Casimir bounds for Fe₁₁ as an 11-site fragment of the triangular lattice

Sites 1…7, 9, 10 are Fe³⁺ (s = 5/2); sites 8, 11 are Fe²⁺ (s = 2). H = Σ J Sᵢ·Sⱼ over 16 bonds (model values, cm⁻¹):
J = 30 on 1–2, 1–3, 2–3, 3–5, 3–6, 4–5, 4–9, 5–6, 5–9, 6–7, 6–10, 7–10
J = −4 on 4–8, 7–11, 8–9, 10–11
Bound E₀, the lowest of its 2.5×10⁸ energies, by splitting H into solvable pieces.

Bounds are rounded outwards (lower ones down, upper ones up). Gaps, the slack and its shares come from the printed numbers.

If H is a sum of pieces, E₀ is at least the sum of their lowest eigenvalues. S(A) sums the spins on the sites A, so S(A)² = Σ s(s+1) + 2Σ Sᵢ·Sⱼ. Two such spins of sizes a and b, coupled to c (written a ⊗ b → c), have S(A)·S(B) = [c(c+1) − a(a+1) − b(b+1)]/2. Images are under the 16 symmetries generated by (1 2), (7 10) and (4 7)(5 6)(8 11)(9 10).

Minimizing each bond, E₀ ≥ −12×30×(5/2)×(5/2 + 1) − 4×4×2×(5/2) = −3230. That would need S₃·S(1,2,5,6) = −4×8.75 = −35, below its minimum −27.5.

A star is a site with some of its neighbours. A linear program shares the couplings among stars:
  15 S₃·S(1,2,5,6) ≥ −15×(5/2)×(10 + 1) = −412.5
  15 S₅·S(3,4,6,9) ≥ −15×(5/2)×(10 + 1) = −412.5; likewise S₆·S(3,5,7,10)
  15 S₁·S(2,3) ≥ −15×(5/2)×(5 + 1) = −225; likewise S₂·S(1,3)
  15 S₄·S(5,9) ≥ −15×(5/2)×(5 + 1) = −225; likewise S₇·S(6,10), S₉·S(4,5) and S₁₀·S(6,7)
  −4 S₄·S₈ ≥ −4×(5/2)×2 = −20; likewise S₇·S₁₁, S₈·S₉ and S₁₀·S₁₁
Pairs in several pieces get their full J: 2×15 = 30 on 1–2, 1–3, 3–5, 4–5, 4–9, 5–6 (and pairs equivalent by symmetry). So E₀ ≥ −412.5 − 2×412.5 − 2×225 − 4×225 − 4×20 = −2667.5. No weights do better: ⟨Sᵢ·Sⱼ⟩ = −7.5 on 1–2, 1–3, 2–3; −6.25 on 3–5, 3–6, 4–5, 5–9, 6–7, 6–10; 5 on 4–8, 7–11, 8–9, 10–11; −8.75 on 4–9, 5–6, 7–10 obeys all such inequalities at this energy. But it makes S(1,2,3)² = 26.25 + 2×(−3×7.5) = −18.75, below its minimum 0.75.

Adding triangles:
  15 S(1,2,3)² ≥ 15×(1/2)×(3/2) = 11.25
  15 S(3,5,6)² ≥ 15×(1/2)×(3/2) = 11.25
  15 S(4,5,9)² ≥ 15×(1/2)×(3/2) = 11.25; likewise S(6,7,10)²
  −4 S₄·S₈ ≥ −4×(5/2)×2 = −20; likewise S₇·S₁₁, S₈·S₉ and S₁₀·S₁₁
Subtract the squares' s(s+1) terms, 180×8.75 = 1575. So E₀ ≥ 11.25 + 11.25 + 2×11.25 − 4×20 − 1575 = −1610. Bicliques such as S(4,9)·S(5,8) gain nothing.

S(A)², S(B)² and S(A)·S(B) commute, so mixed pieces are solvable too, bonded or not:
  −0.4 S(1,2)·S(3,5,6) + 12 S(3,5,6)² is least at 5 ⊗ 1/2 → 11/2: −0.4×2.5 + 12×0.75 = 8
  0.8 S₃·S(1,2,5,6) + 0.2 S(1,2,5,6)² is least at 5/2 ⊗ 5 → 5/2: 0.8×(−15) + 0.2×30 = −6
  −2 S(3,5)·S(6,7,10) + 0.2 S(3,5)² + 12.6 S(6,7,10)² is least at 2 ⊗ 1/2 → 5/2: −2×1 + 0.2×6 + 12.6×0.75 = 8.65 [2 images]
  4.8 S₅·S(3,4,6,9) + S(3,4,6,9)² is least at 5/2 ⊗ 6 → 7/2: 4.8×(−17.5) + 42 = −42 [2 images]
  14.8 S(1,2,3)² ≥ 14.8×(1/2)×(3/2) = 11.1
  −4 S₈·S(4,9) + 1.4 S(4,9)² is least at 2 ⊗ 2 → 4: −4×4 + 1.4×6 = −7.6 [2 images]
Pairs in several pieces get their full J: 29.6 + 0.4 = 30 on 1–2; 29.6 + 0.8 − 0.4 = 30 on 1–3; 0.4 − 0.4 = 0 on 1–5; 2 − 2 = 0 on 3–4, 4–6; 24 + 4.8 + 2 + 0.8 + 0.4 − 2 = 30 on 3–5; 25.2 + 4.8 = 30 on 4–5; 25.2 + 2.8 + 2 = 30 on 4–9; 24 + 2×4.8 + 0.4 − 2×2 = 30 on 5–6 (and pairs equivalent by symmetry). Subtract the squares' s(s+1) terms, 171.2×8.75 = 1498. So E₀ ≥ 8 − 6 + 2×8.65 − 2×42 + 11.1 − 2×7.6 − 1498 = −1566.8.

Any state's mean energy bounds E₀ from above. A collinear state with 2, 5, 6 down frustrates 1–3, 4–9, 5–6, 7–10 and gives −8×187.5 − 4×20 + 4×187.5 = −830. In a coupled state Sᵢ acts as gᵢS(A) (projection theorem), with g = 1 at first. Joining A to B adds the energy K times the product S(A)·S(B), where K = Σ J gᵢgⱼ over the bonds between them:
  Align S(1,6) to 5: g = 1/2.
  Align S(2,5) to 5: g = 1/2.
  Align S(8,11) to 4: g = 1/2.
  S₇ with S₁₀, 5/2 ⊗ 5/2 → 2: product (6 − 8.75 − 8.75)/2 = −5.75, K = 30, energy −172.5; g scales by 1/2 and 1/2.
  S(1,6) with S(7,10), 5 ⊗ 2 → 3: product (12 − 30 − 6)/2 = −12, K = 2×30×(1/2)×(1/2) = 15, energy −180; g scales by (30 − 12)/12 = 3/2 and −1/2.
  S₄ with S₉, 5/2 ⊗ 5/2 → 2: product (6 − 8.75 − 8.75)/2 = −5.75, K = 30, energy −172.5; g scales by 1/2 and 1/2.
  S(2,5) with S(4,9), 5 ⊗ 2 → 3: product (12 − 30 − 6)/2 = −12, K = 2×30×(1/2)×(1/2) = 15, energy −180; g scales by (30 − 12)/12 = 3/2 and −1/2.
  S(1,6,7,10) with S(2,4,5,9), 3 ⊗ 3 → 3: product (12 − 12 − 12)/2 = −6, K = 2×30×(3/4)×(3/4) = 33.75, energy −202.5; g scales by 1/2 and 1/2.
  S(1,2,4,5,6,7,9,10) with S₃, 3 ⊗ 5/2 → 1/2: product (0.75 − 12 − 8.75)/2 = −10, K = 4×30×(3/8) = 45, energy −450; g scales by (12 − 10)/0.75 = 8/3 and −5/3.
  S(1…7,9,10) with S(8,11), 1/2 ⊗ 4 → 7/2: product (15.75 − 0.75 − 20)/2 = −2.5, K = −4×4×(−1/3)×(1/2) = 8/3, energy −20/3.
So E₀ ≤ −2×172.5 − 2×180 − 202.5 − 450 − 20/3 = −8185/6, with S = 7/2.

method | certified E₀ | relative gap to −1439.3
16 bonds | ≥ −3230.0 | 124%
+ 53 stars | ≥ −2667.5 | 85%
+ 6 triangles | ≥ −1610.0 | 12%
+ 2 bicliques | ≥ −1610.0 | 12%
9 pieces as above | ≥ −1566.8 | 8.9%
best mixed pieces found on pairs, ≤ 6 connected sites, stars or bicliques (0.3 s) | ≥ −1559.9 | 8.4%
SDP, ⟨O†O⟩ ≥ 0 for O linear in the spins (18 moments, <0.1 s) | ≥ −1636.2 | 14%
SDP, O quadratic (326 moments, 0.2 s) | ≥ −1471.5 | 2.2%
collinear | ≤ −830.0 | 42%
coupled | ≤ −1364.1 | 5.2%
matrix-product state (80 multiplets kept, S = 3/2, 13 s) | ≤ −1439.3 | 0

Uncertified ⟨Sᵢ·Sⱼ⟩, averaged over images, in the matrix-product state (coupled state in brackets): −5.75 (−3.38) on 1–2, −3.23 (−3.75) on 1–3, −3.52 (−3.75) on 3–5, −3.19 (−3.00) on 4–5, 1.58 (0.42) on 4–8, −5.75 (−5.75) on 4–9, −3.62 (−3.38) on 5–6. The last split's slack, −1439.3 + 1566.8 = 127.5, divides among its pieces by how far their means in that state (from unrounded correlations) exceed their minima:
piece | mean | minimum | share with images
−0.4 S(1,2)·S(3,5,6) + 12 S(3,5,6)² | 60 | 8 | 41%
−2 S(3,5)·S(6,7,10) + 0.2 S(3,5)² + 12.6 S(6,7,10)² | 31.6 | 8.65 | 36%
14.8 S(1,2,3)² | 27 | 11.1 | 12%
−4 S₈·S(4,9) + 1.4 S(4,9)² | −4.2 | −7.6 | 5%
4.8 S₅·S(3,4,6,9) + S(3,4,6,9)² | −38.7 | −42 | 5%
0.8 S₃·S(1,2,5,6) + 0.2 S(1,2,5,6)² | −5.62 | −6 | <0.5%
Rounding makes the shares total 99%.